The scattering length of the potential r²/(1 + r²)⁴ in the s wave, bounded by its Born series

In the continuum in three dimensions, H = −∇² + g v(r) (ħ = 1, mass ½), with v(r) = r²/(1 + r²)⁴. At zero energy and ℓ = 0 the radial function R approaches 1 − a/r. How tightly do N Born terms confine a at g = −9.5 and g = 200, and what changes with ℓ = 1?

Bounds are rounded outwards (lower ones down, upper ones up), as is the limit on the eigenvalues x, but coefficients in formulas go to the nearest. Percentages, except shares of μ, come from the printed numbers.

In the Born series a = m₀g − m₁g² + m₂g³ − …, each order inserts v and the zero-energy Green function 1/max(r, s) once more. Piecewise Taylor polynomials enclose these nested integrals in 1.1 s:

m₀ = ∫ r² v dr = π/32 ≈ 0.09817477
m₁ ≈ 0.005624596, m₂ ≈ 0.0003516311, m₃ ≈ 0.00002216917, m₄ ≈ 1.399189×10⁻⁶, m₅ ≈ 8.832151×10⁻⁸, m₆ ≈ 5.575266×10⁻⁹

These are moments of a positive measure μ on the eigenvalues x of the Birman–Schwinger kernel K = √v (−∇²)⁻¹ √v, and a = ∫ g dμ/(1 + gx). Here Tr K = 1/12 ≈ 0.083333, which exceeds each x, so 0 < x < 1/11.9. For g > −11.9, Jensen's inequality for dμ shows that 0.0981748g/(1 + 0.0572917g) is below a for repulsion and above it for attraction. For x dμ it gives a ≤ 0.0981748g − 0.00562460g²/(1 + 0.0625167g). For (1 − 11.9x)dμ, whose mean is (m₁ − 11.9m₂)/(m₀ − 11.9m₁) ≈ 0.0460976, it gives a ≥ 0.0692056g/(1 + 0.0460976g) + 0.0289691g/(1 + 10g/119). With m₀m₂ − m₁² ≈ 2.8852×10⁻⁶, m₀m₃ − m₁m₂ ≈ 1.9867×10⁻⁷ and m₁m₃ − m₂² ≈ 1.0481×10⁻⁹, the two-point Gauss rule sharpens the first formula to (0.0981748g + 0.00113548g²)/(1 + 0.0688575g + 0.000363278g²). Decimals are shown rounded, while these formulas, the Born sums and the bounds use unrounded ones. The tables use such rules for N moments, fixing nodes at the ends of the range as needed (Radau, Lobatto), and gaps are relative to a as found by direct integration.

At g = −9.5 the sector has no bound state, since 9.5 < 11.9:
N | Born sum | lower | upper | gap
1 | −0.9327 | −4.63 | −0.93 | 169%
2 | −1.440 | −3.45 | −2.04 | 64%
3 | −1.742 | −2.54 | −2.182 | 16%
4 | −1.922 | −2.227 | −2.19254 | 1.6%
5 | −2.031 | −2.19365 | −2.1927738 | 0.040%
6 | −2.096 | −2.192800 | −2.192779146 | 0.00095%
Direct integration (uncertified) gives −2.192779209, so the four-term sum misses by 12% and the Gauss rule by 0.011%.

At g = 200 the series diverges, its radius being below m₀/m₁ ≈ 17.45:
N | Born sum | lower | upper | gap
1 | 19.63 | 1.10 | 19.7 | 803%
2 | −205.3 | 1.57 | 7.01 | 235%
3 | 2608 | 1.67 | 2.98 | 57%
4 | −32860 | 2.220 | 2.88 | 28%
5 | 414900 | 2.228 | 2.349 | 5.2%
6 | −5238000 | 2.3125 | 2.346 | 1.4%
7 | 6.613×10⁷ | 2.3128 | 2.31774 | 0.21%
Direct integration (uncertified) gives 2.31694, so the upper bound has 85% of the slack at N = 4.

With ℓ = 1, R approaches r − a/r²:
m₀ = ∫ r⁴ v dr/3 = 5π/96 ≈ 0.1636246
m₁ ≈ 0.0007385833, m₂ ≈ 8.720038×10⁻⁶, m₃ ≈ 1.172012×10⁻⁷
Now Tr K = 1/36 ≈ 0.027778 and Tr K² ≈ 0.00022981, so 0 < x < 1/65. For g > −65, 0.127976g/(1 + 0.00148578g) + 0.0356485g/(1 + g/65) ≤ a ≤ 0.163625g − 0.000738583g²/(1 + 0.0118064g). At g = −9.5 that is −1.62981 ≤ a ≤ −1.62951, around the integrated −1.6296672, a gap of 0.018% instead of 16%. The Gauss rule (0.163625g + 0.00162610g²)/(1 + 0.0144519g + 0.0000119412g²) gives a ≤ −1.6296631. Numerically, the largest x is 1/71.01 instead of 1/15.84, and its share of μ 25% instead of 90%.